Two qubits with XX coupling, and two modes with bond and quadrature coupling

With Pauli matrices X, Y, Z and untruncated oscillators a and b, in units of a's quantum,
H = Z₁ + Z₂ + X₁X₂ + a†a + 2b†b + 0.3X₁X₂(a + a†) + [0.5iY₂b† + h.c.].
Bound the ground energy E from below, by sums of squares and by constraints on the ground state's moments.

Bounds are rounded outwards (lower ones down, upper ones up). Gaps and percentages come from the printed numbers.

H is real and commutes with Z₁Z₂(−1)^(b†b). A Ritz state with up to 6 quanta gives E ≤ −2.32378687, which is S ≈ 0.0877 below the uncoupled level at −2.2361. Dropping the squares A†A with A = 0.3X₁X₂ + a and 2A†A with A = 0.25iY₂ + b leaves −0.215 + Z₁ + Z₂ + X₁X₂, so E ≥ −2.4511, a gap of 1.5 S.

Any other squares A†A may be dropped too, if what remains acts on the qubits alone. Letting A combine a, a†, b, b† and qubit operators of the same symmetry gives −2.3259, closing 98% of that gap. Further terms in A, the best pair first, with the runners-up in brackets:
iY₁a and iY₁a†: −2.32477, 99% closed (in their place, the pair with iY₁b would reach about −2.32477 and that with iY₁Z₂b −2.32490).
Z₁Z₂b and Z₁Z₂b†: −2.32405, 99.8% closed (in their place, the pair with Z₂b would reach about −2.32419 and that with Y₁Y₂b −2.32462).

Pruned and rounded, such a certificate is H = R + Σ Qᵢⱼvᵢ†vⱼ, with Q positive semidefinite and given by its lower triangle:
v = (a),
Q = [0.001].
v = (iY₁, iY₂, X₁Z₂, iY₁Z₂, Z₁X₂, iZ₁Y₂, b, b†, iY₁a, iY₁a†),
Q = [0.146; −0.14, 0.365; 0.089, −0.083, 0.061; −0.129, 0.159, −0.085, 0.128; 0.227, −0.09, 0.14, −0.18, 0.525; −0.38, 0.415, −0.242, 0.356, −0.629, 1.069; −0.057, 0.533, 0.034, 0.046, 0.12, 0.156, 1.971; −0.057, 0.033, −0.034, 0.046, −0.12, 0.156, 0, 0.029; −0.038, 0.048, −0.023, 0.036, 0.242, −0.105, −0.015, −0.04, 0.987; 0.038, −0.048, 0.023, −0.036, 0.058, −0.105, −0.04, −0.015, 0, 0.012].
Expanding reproduces H's terms with oscillators, for example:
iY₂b: −0.533 + 0.033 = −0.5
X₁X₂a: 0.242 + 0.058 = 0.3
a†a: 0.001 + 0.987 + 0.012 = 1
b†b: 1.971 + 0.029 = 2
a: −0.038 + 0.038 = 0
Z₂a: 0.036 − 0.036 = 0
iY₁b: 0.057 − 0.057 = 0
iX₁Y₂a: 0.105 − 0.105 = 0
Y₁Y₂a: 0.048 − 0.048 = 0
Z₁Z₂a: 0.023 − 0.023 = 0
What remains is R = −2.335 − 0.002Z₁Z₂, whose lowest eigenvalue gives E ≥ −2.337. This short version closes 90% of the first gap.

Allowing every A that is linear in the oscillators is the same as minimizing ⟨H⟩ over moments of degree 2 with all ⟨A†A⟩ ≥ 0, and gives −2.3237883. An eigenstate also has ⟨[H, O]⟩ = 0.
A ground state has ⟨O†[H, O]⟩ ≥ 0 as well, since O cannot lower its energy. The cases that limit the fourth moments are
O = a²: ⟨0.6X₁X₂a†²a + 2a†²a²⟩ ≤ 0.
O = ab: ⟨0.5iY₂a†b†a + 0.3X₁X₂a†b†b + 3a†b†ab⟩ ≤ 0.
O = b²: ⟨iY₂b†²b + 4b†²b²⟩ ≤ 0.

In the table O runs over the products whose commutator fits the degree, and ⟨Oᵢ†[H, Oⱼ]⟩ is a positive matrix.
constraints | moments | lower bound | gap/S | time
degree 2: squares | 65 | −2.3237883 | 1.6e-5 | 20 ms
and [H, O] | 65 | −2.32378746 | 6.7e-6 | 20 ms
and O†[H, O] | 65 | −2.32378717 | 3.4e-6 | 60 ms
degree 4: squares alone | 291 | −2.3237883 | 1.6e-5 | 0.2 s
and O†[H, O] for O = a², ab, b² | 291 | −2.32378689* | 2.3e-7 | 0.2 s
and [H, O] | 291 | −2.32378689* | 2.3e-7 | 0.3 s
and O†[H, O] | 291 | −2.32378689* | 2.3e-7 | 0.5 s
*Proved, but the solver was too inaccurate to tell whether these constraints give more.
Squares of degree 4 alone gain nothing, as their quartic terms cannot cancel. The solver's residuals are bounded with the ground state's ‖aᵏψ‖ ≤ 0.3ᵏ and ‖bᵏψ‖ ≤ 0.25ᵏ, which follow from taking those powers for O. Maximizing ⟨H⟩ under the last row's constraints gives E ≤ −2.3237868 with no trial state.

With ⟨H⟩ held below the Ritz bound, the sixth row encloses these moments of the equal mixture of ground states:
moment | first row's optimum (uncertified) | proved
⟨Z₁⟩ | −0.883 | [−0.8826, −0.8825]
⟨Z₂⟩ | −0.856 | [−0.8564, −0.8563]
⟨X₁X₂⟩ | −0.457 | [−0.4572, −0.4571]
⟨iY₂b⟩ | 0.113 | [0.1133, 0.1134]
⟨X₁X₂a⟩ | −0.106 | [−0.1057, −0.1056]
⟨a²⟩ | 0.032 | [0.0316, 0.0317]
⟨a†a⟩ | 0.021 | [0.0212, 0.0213]
⟨b†b⟩ | 0.014 | [0.0139, 0.0140]